Young-diagram inequalities for the SU(3) three-leg triangular strip

For each n ∈ ℤ, the sites aₙ, bₙ and cₙ have three states (colours), P swaps two sites, and

H = Σₙ [4 [P(aₙ, aₙ₊₁) + P(bₙ, bₙ₊₁) + P(cₙ, cₙ₊₁)] + 3 [P(aₙ, bₙ) + P(bₙ, cₙ) + P(bₙ, aₙ₊₁) + P(cₙ, bₙ₊₁)]].

Bound the ground-state energy per cell, e, in exact rationals.

Bounds are rounded outwards (lower ones down, upper ones up), but values after ≈ are rounded to the nearest. The gap and percentages come from the printed bounds.

Averaged over n, let x = ⟨P(aₙ, aₙ₊₁) + P(cₙ, cₙ₊₁)⟩/2, y = ⟨P(bₙ, bₙ₊₁)⟩ and z = ⟨P(aₙ, bₙ) + P(bₙ, cₙ) + P(bₙ, aₙ₊₁) + P(cₙ, bₙ₊₁)⟩/4, so that e = 8x + 4y + 12z. A block here is two groups of sites, with one coupling inside each and one between them. The sum P(A) of all swaps in a group equals Σ(column − row) over the boxes of its Young diagram, which has at most three rows and is written by row lengths. The swaps across are P(A; B) = P(A ∪ B) − P(A) − P(B), and α⊗β → γ gives the diagrams of A, B and A ∪ B. A block's lowest level, averaged over its images under the lattice's symmetries, is a linear inequality on the means, and a linear program combines these.

Single bonds give x ≥ −1, y ≥ −1 and z ≥ −1, so e ≥ −8 − 4 − 12 = −24. Such blocks of three gain nothing in x, y and z alone.

Blocks of four sites:
- P(a₁, b₂; b₁, a₂) is least for [11]⊗[2] → [211], at −2 + 1 − 1 = −2, tied with [2]⊗[11] → [211] and [2]⊗[2] → [22], so x + y + 2z ≥ −2 (the last optimum had −4).
- P(a₁, b₁, a₃; a₂) is least for [21]⊗[1] → [211], at −2 − 0 = −2, so 2x + z ≥ −2 (was −3).
- P(b₁, b₂; c₁, a₂) is least for [11]⊗[2] → [211], at −2 + 1 − 1 = −2, tied with [2]⊗[11] → [211] and [2]⊗[2] → [22], so z ≥ −1/2 (was −1).
Then e = 4(x + y + 2z) + 2(2x + z) + 2z ≥ −8 − 4 − 1 = −13. An optimal point is x = −3/4, y = −1/4, z = −1/2.

Blocks of five sites:
- P(a₁, b₁, b₂, a₃; a₂) is least for [22]⊗[1] → [221], at −2 − 0 = −2, tied with [31]⊗[1] → [311], so x + z ≥ −1 (was −5/4).
Then e = 4(x + y + 2z) + 4(x + z) ≥ −8 − 4 = −12. An optimal point is x = −1, y = −1, z = 0. Such blocks of six gain nothing in x, y and z alone.

All two-group blocks of up to six among seven consecutive sites (ordered a₁, b₁, c₁, a₂, …), with 9 unknowns, stay at −12.

From above, take products of antisymmetrized blocks. A swap is −1 inside one, and between blocks its mean is the chance of equal colours. Periods of 1, 2, 3 and 4 cells were searched.
- Single sites, repeated every three cells: give colour 1 to a₁, b₂, c₃, colour 2 to b₁, c₂, a₃ and colour 3 to c₁, a₂, b₃. Then x = 0, y = 0 and z = 0, so e ≤ 0.
- Pairs, repeated every three cells: antisymmetrize c₁c₂ in colours {1, 2}, a₂a₃ in colours {1, 2} and b₃b₄ in colours {1, 2}; give colour 3 to a₁, b₂, c₃. Then x = (4×0 − 2×1)/6 = −1/3, y = (2×0 − 1)/3 = −1/3 and z = (8×0 + 4×1/2)/12 = 1/6, so e ≤ −2.
- Up to three sites, repeated every two cells: antisymmetrize a₁b₁a₂ in a singlet and c₁b₂c₂ in a singlet. Then x = (−2×1 + 2×1/3)/4 = −1/3, y = 1/3 and z = (−4×1 + 4×1/3)/8 = −1/3, so e ≤ −16/3 ≈ −5.3333.

Numerically, weighted clusters of 9 sites certify e ≥ −10.285 (1 s for the best cluster tried), and a matrix-product state of bond dimension 32 certifies e ≤ −7.659 (4 s). The gap between the rational bounds −12 and −16/3 is 6.67, about 43% of the best upper bound's depth below the infinite-temperature energy of 8.

The matrix-product state has x = −0.414, y = −0.022 and z = −0.355 (uncertified).

With coupling J on the z bonds, e = 8x + 4y + 4Jz. Other blocks then matter too:
- P(b₁, c₁, a₂, c₂, b₃; b₂) is least for [32]⊗[1] → [321], at 0 − 2 = −2, tied with [41]⊗[1] → [411], so 2y + 3z ≥ −2.
- P(b₁, c₁, a₂, c₂, a₃; b₂) is least for [32]⊗[1] → [321], at 0 − 2 = −2, tied with [41]⊗[1] → [411], so y + 4z ≥ −2.

J | optimal x, y, z | e ≥
0 to 7/2 | −1, −1, 0 | −12
7/2 to 6 | −3/5, −2/5, −2/5 | −32/5 − (8/5)J
6 to 16 | −1/2, 0, −1/2 | −4 − 2J